Temple's inequality for a well between two plateaus

(a) A particle on the line has H = −d²/dx² + V with V = 36 tanh⁴x − (1/2) tanh³x (ħ²/2m = 1). E₀ is its lowest energy. Enclose E₀ from the mean and variance of H in simple states, with a proved bound on the next level.
(b) As in (a), with V = 36 tanh⁴x − 4 tanh³x.
(c) As in (a), with V = 36 tanh⁴x − 9 tanh³x.

Bounds are rounded outwards (lower ones down, upper ones up), ρ is rounded down, and energy variances are rounded up. Gaps and percentages come from the rounded numbers as printed.

(a) Put t = tanh x ∈ (−1, 1), so that t′ = 1 − t² and V = 36t⁴ − t³/2, which tends to 73/2 on the left and 71/2 on the right.

Let E₁ be the bottom of the rest of the spectrum. The Rosen–Morse potential V₀ = 99t²/4 has levels eₙ = 99/4 − (9/2 − n)² while 9/2 − n > 0, and a continuum from 99/4. Since
  V − V₀ + 9/2 = 36t⁴ − t³/2 − 99t²/4 + 9/2 = 36(t² − t/144 − 7/20)² + (49/576)(t − 36/35)² + 523t²/1440 ≥ 0
min–max gives E₁ ≥ 25/2 − 9/2 = 8.

If E₁ ≥ ρ, then (H − E₀)(H − ρ) ≥ 0, so a state of mean energy η < ρ and variance σ² gives Temple's bounds η − σ²/(ρ − η) ≤ E₀ ≤ η. Take ρ = 8.

For ψ = φ = sech⁴x, (H − 4)ψ = (36t⁴ − t³/2 − 20t²)φ. Averaging over the normalized φ², (n + 8)⟨tⁿ⁺¹⟩ = n⟨tⁿ⁻¹⟩, so ⟨t²⟩ = 1/9, ⟨t³⟩ = 0, ⟨t⁴⟩ = 1/33, ⟨t⁵⟩ = 0, ⟨t⁶⟩ = 5/429, ⟨t⁷⟩ = 0 and ⟨t⁸⟩ = 7/1287. Then
  (ψ, (H − 4)ψ) = ⟨36t⁴ − t³/2 − 20t²⟩ = 12/11 − 20/9 = −112/99
  ‖(H − 4)ψ‖² = ⟨1296t⁸ − 36t⁷ − 5759t⁶/4 + 20t⁵ + 400t⁴⟩ = 1008/143 − 2215/132 + 400/33 = 1367/572
so η = 4 − 112/99 = 284/99 and σ² = 1367/572 − (112/99)² < 1.11. Thus E₀ ≥ 284/99 − 1.11/(8 − 284/99) > 2.652.

So 2.652 ≤ E₀ ≤ 2.869, a gap of 7.7% of the zero-point energy. Numerically (uncertified) E₀ ≈ 2.8274. On the same scale the lower bound misses it by 6.2%, and the upper by 1.5%. Weinstein's η − σ, which is first order in σ, gives only E₀ ≥ 1.815 for this state.

(b) Put t = tanh x ∈ (−1, 1), so that t′ = 1 − t² and V = 36t⁴ − 4t³, which tends to 40 on the left and 32 on the right.

The Rosen–Morse potential V₀ = 594t²/25 − 44t/25 has levels eₙ = 594/25 − (22/5 − n)² − (484/625)/(22/5 − n)² while 22/5 − n > √22/5, and a continuum from 22. Since
  V − V₀ + 13/3 = 36t⁴ − 4t³ − 594t²/25 + 44t/25 + 13/3 = 36(t² − t/18 − 1/3)² + (t + 1)(29t/225 + 67/225) + 8/225 ≥ 0
min–max gives E₁ ≥ 87661/7225 − 13/3 = 169058/21675.

Take ρ = 23/3.

For ψ = φ = sech⁴x, (H − 4)ψ = (36t⁴ − 4t³ − 20t²)φ. Averaging over the normalized φ², (n + 8)⟨tⁿ⁺¹⟩ = n⟨tⁿ⁻¹⟩, so ⟨t²⟩ = 1/9, ⟨t³⟩ = 0, ⟨t⁴⟩ = 1/33, ⟨t⁵⟩ = 0, ⟨t⁶⟩ = 5/429, ⟨t⁷⟩ = 0 and ⟨t⁸⟩ = 7/1287. Then
  (ψ, (H − 4)ψ) = ⟨36t⁴ − 4t³ − 20t²⟩ = 12/11 − 20/9 = −112/99
  ‖(H − 4)ψ‖² = ⟨1296t⁸ − 288t⁷ − 1424t⁶ + 160t⁵ + 400t⁴⟩ = 1008/143 − 7120/429 + 400/33 = 368/143
so η = 4 − 112/99 = 284/99 and σ² = 368/143 − (112/99)² < 1.3. Thus E₀ ≥ 284/99 − 1.3/(23/3 − 284/99) > 2.597.

So 2.597 ≤ E₀ ≤ 2.869, a gap of 9.7% of the zero-point energy (2.80). Numerically (uncertified) E₀ ≈ 2.8034. On the same scale the lower bound misses it by 7.4%, and the upper by 2.3%. Weinstein's η − σ, which is first order in σ, gives only E₀ ≥ 1.728 for this state.

(c) Put t = tanh x ∈ (−1, 1), so that t′ = 1 − t² and V = 36t⁴ − 9t³, which tends to 45 on the left and 27 on the right.

The Rosen–Morse potential V₀ = 20t² − 2t has levels eₙ = 20 − (4 − n)² − 1/(4 − n)² while 4 − n > 1, and a continuum from 18. Since
  V − V₀ + 17/5 = 36t⁴ − 9t³ − 20t² + 2t + 17/5 = 36(t² − t/8 − 3/10)² + (83/80)(t − 28/83)² + 87/2075 ≥ 0
min–max gives E₁ ≥ 98/9 − 17/5 = 337/45.

Take ρ = 22/3.

For ψ = φ = e^(x/2) sech⁴x, (H − 15/4)ψ = (36t⁴ − 9t³ − 20t² + 4t)φ. Averaging over the normalized φ², (n + 8)⟨tⁿ⁺¹⟩ = n⟨tⁿ⁻¹⟩ + ⟨tⁿ⟩, so ⟨t⟩ = 1/8, ⟨t²⟩ = 1/8, ⟨t³⟩ = 3/80, ⟨t⁴⟩ = 3/80, ⟨t⁵⟩ = 1/64, ⟨t⁶⟩ = 1/64, ⟨t⁷⟩ = 1/128 and ⟨t⁸⟩ = 1/128. Then
  (ψ, (H − 15/4)ψ) = ⟨36t⁴ − 9t³ − 20t² + 4t⟩ = 27/20 − 27/80 − 5/2 + 1/2 = −79/80
  ‖(H − 15/4)ψ‖² = ⟨1296t⁸ − 648t⁷ − 1359t⁶ + 648t⁵ + 328t⁴ − 160t³ + 16t²⟩ = 81/8 − 81/16 − 1359/64 + 81/8 + 123/10 − 6 + 2 = 721/320
so η = 15/4 − 79/80 = 221/80 and σ² = 721/320 − (79/80)² = 8179/6400. Thus E₀ ≥ 221/80 − (8179/6400)/(22/3 − 221/80) = 10895/4388 > 2.482.

So 2.482 ≤ E₀ ≤ 2.763, a gap of 10% of the zero-point energy (2.72). Numerically (uncertified) E₀ ≈ 2.7007. On the same scale the lower bound misses it by 8.0%, and the upper by 2.3%. Weinstein's η − σ, which is first order in σ, gives only E₀ ≥ 1.632 for this state.